Replacing the long-range repulsion in a C₁₂H₁₂ non-Kekulé diradical with one square by a short-range lower bound

The molecule is C₁₂H₁₂, with the SMILES [CH2]C([CH2])=CC=CC1=C(C=C)C=C1. Its 12 carbons, numbered in that order, have one π orbital each, and the 12 bonds are 1–2–3, 4–5–…–10, 11–12, 2–4, 7–12 and 8–11. The Hamiltonian is H = −t Σ hᵢⱼ + U Σ nᵢ↑nᵢ↓ + Σ Vᵢⱼ(nᵢ − 1)(nⱼ − 1), where hᵢⱼ = Σσ (c†ᵢσ cⱼσ + h.c.) hops along a bond. Here t = 2.4 eV and U = 11.13 eV. The geometry is idealized as flat, with bonds of 1.4 Å, regular rings, radial bonds from the rings and 120° angles in the chains; 1–2–4–5, 2–4–5–6, 4–5–6–7, 5–6–7–8 and 7–8–9–10 are trans. The last sum has each pair of atoms once. At r Å apart, Vᵢⱼ is the Mataga–Nishimoto form U/(1 + Ur/14.4) rounded to 0.01 eV, which at the shortest distances gives 5.35 eV at 1.40 Å, 4.40 eV at 1.98 Å and 3.87 eV at 2.425 Å.

E₀ is the lowest energy of this finite Pariser–Parr–Pople model with 12 π electrons. How much of the repulsion can a short-range model keep, while staying below it as an operator?

Bounds are rounded outwards (lower ones down, upper ones up), and the uniform repulsion W is rounded down. Errors come from the printed numbers.

Up to one-body terms the repulsion is ½Σᵢⱼ Vᵢⱼnᵢnⱼ, with Vᵢᵢ = U. Some of its rows are:
atom 1: 11.13, 5.35, 3.87, 3.87, 2.88, 2.34, 1.95, 1.65, 1.52, 1.33, 1.56, 1.79
atom 2: 5.35, 11.13, 5.35, 5.35, 3.87, 2.88, 2.34, 1.92, 1.72, 1.48, 1.82, 2.16
atom 3: 3.87, 5.35, 11.13, 3.87, 3.52, 2.62, 2.27, 1.86, 1.63, 1.42, 1.83, 2.21
atom 4: 3.87, 5.35, 3.87, 11.13, 5.35, 3.87, 2.88, 2.29, 2.04, 1.71, 2.09, 2.49
atom 5: 2.88, 3.87, 3.52, 5.35, 11.13, 5.35, 3.87, 2.83, 2.38, 1.95, 2.59, 3.28
atom 6: 2.34, 2.88, 2.62, 3.87, 5.35, 11.13, 5.35, 3.71, 3.08, 2.38, 3.08, 3.71

Put xᵢ = nᵢ − 1, so that Σxᵢ = 0; all eigenvalues below are on such neutral vectors. If V − W is positive semidefinite on them, dropping ½x·(V − W)x can only lower the energy. This is Onsager's argument, and it leaves the repulsion W and a one-body potential. The simpler model's ground state, tried in the full H, also gives an upper bound. A uniform on-site W can be as large as V's least eigenvalue, 4.537 eV, whose charge pattern is (−0.001, 0.03, −0.02, −0.05, 0.16, −0.30, 0.54, −0.53, 0.29, −0.11, 0.33, −0.33). With W = 4.53 eV, the dropped term's mean in H's numerical ground state is spread over V's eigenvectors as follows.

eigenvalue v | ⟨x²⟩ along it | ½(v − 4.53)⟨x²⟩
4.537 | 0.4897 | 0.002
4.804 | 0.4988 | 0.068
5.122 | 0.4504 | 0.133
5.464 | 0.4077 | 0.190
5.856 | 0.3769 | 0.250
6.619 | 0.2984 | 0.312
7.132 | 0.2072 | 0.270
7.310 | 0.2010 | 0.279
9.699 | 0.1225 | 0.317
11.749 | 0.0781 | 0.282
19.392 | 0.0296 | 0.220

A small semidefinite program then chooses, for each of three ranges, a W that is positive semidefinite on neutral vectors and makes that mean nearly least, and V − W ⪰ 0 is checked exactly after rounding. The longest-ranged W is not shown. The table has each entry where some W isn't 0.

atom or pair | V | W on-site | W up to one bond
1 | 11.13 | 7.06 | 6.45
2 | 11.13 | 3.87 | 6.67
3 | 11.13 | 6.65 | 7.23
4 | 11.13 | 5.56 | 6.07
5 | 11.13 | 4.10 | 5.61
6 | 11.13 | 5.38 | 6.01
7 | 11.13 | 3.80 | 5.41
8 | 11.13 | 4.20 | 5.45
9 | 11.13 | 4.42 | 7.24
10 | 11.13 | 6.18 | 7.97
11 | 11.13 | 4.74 | 6.37
12 | 11.13 | 5.08 | 6.75
1–2 | 5.35 | 0 | 1.12
2–3 | 5.35 | 0 | 1.27
2–4 | 5.35 | 0 | 0.97
4–5 | 5.35 | 0 | 0.52
5–6 | 5.35 | 0 | 0.64
6–7 | 5.35 | 0 | 0.60
7–8 | 5.35 | 0 | 0.40
7–12 | 5.35 | 0 | 0.64
8–9 | 5.35 | 0 | 0.87
8–11 | 5.35 | 0 | 0.33
9–10 | 5.35 | 0 | 2.01
11–12 | 5.35 | 0 | 1.15

Each interacting model's energy is certified by Barta's inequality in Lieb's cone of spin-reflection-positive states, in about 5.3 s. The best determinant found, with Sᶻ = 1, gives −18.429 eV, which is 1.875 eV above the last row's upper bound. Errors are measured from that bound, as shares of this correlation energy.

W | largest eigenvalue of V − W | dropped term's mean in H's state | Σ⟨nᵢ↑nᵢ↓⟩ in the simpler model | E₀ ≥ | E₀ ≤ | lower bound's error
none (Hartree) | 19.39 | 9.481 | degenerate | −33.587 | – | 708%
uniform on-site | 14.86 | 2.323 | 1.90 | −22.973 | −19.878 | 142%
on-site | 14.31 | 1.740 | 1.81 | −22.290 | −19.997 | 106%
up to one bond | 11.14 | 0.755 | 1.69 | −21.124 | −20.226 | 44%
up to two bonds | 6.09 | 0.323 | 1.62 | −20.641 | −20.289 | 18%
all of V | 0.00 | 0.000 | 1.58 | −20.305 | −20.304 | –

Cutting V off in the fluctuations x, while keeping the one-body potential, isn't safe. Taking U alone or U and the bonds' Vᵢⱼ as W leaves least eigenvalues of −6.59 and −7.79 eV in V − W, and gives energies of about −14.066 and −20.266 eV, both above E₀.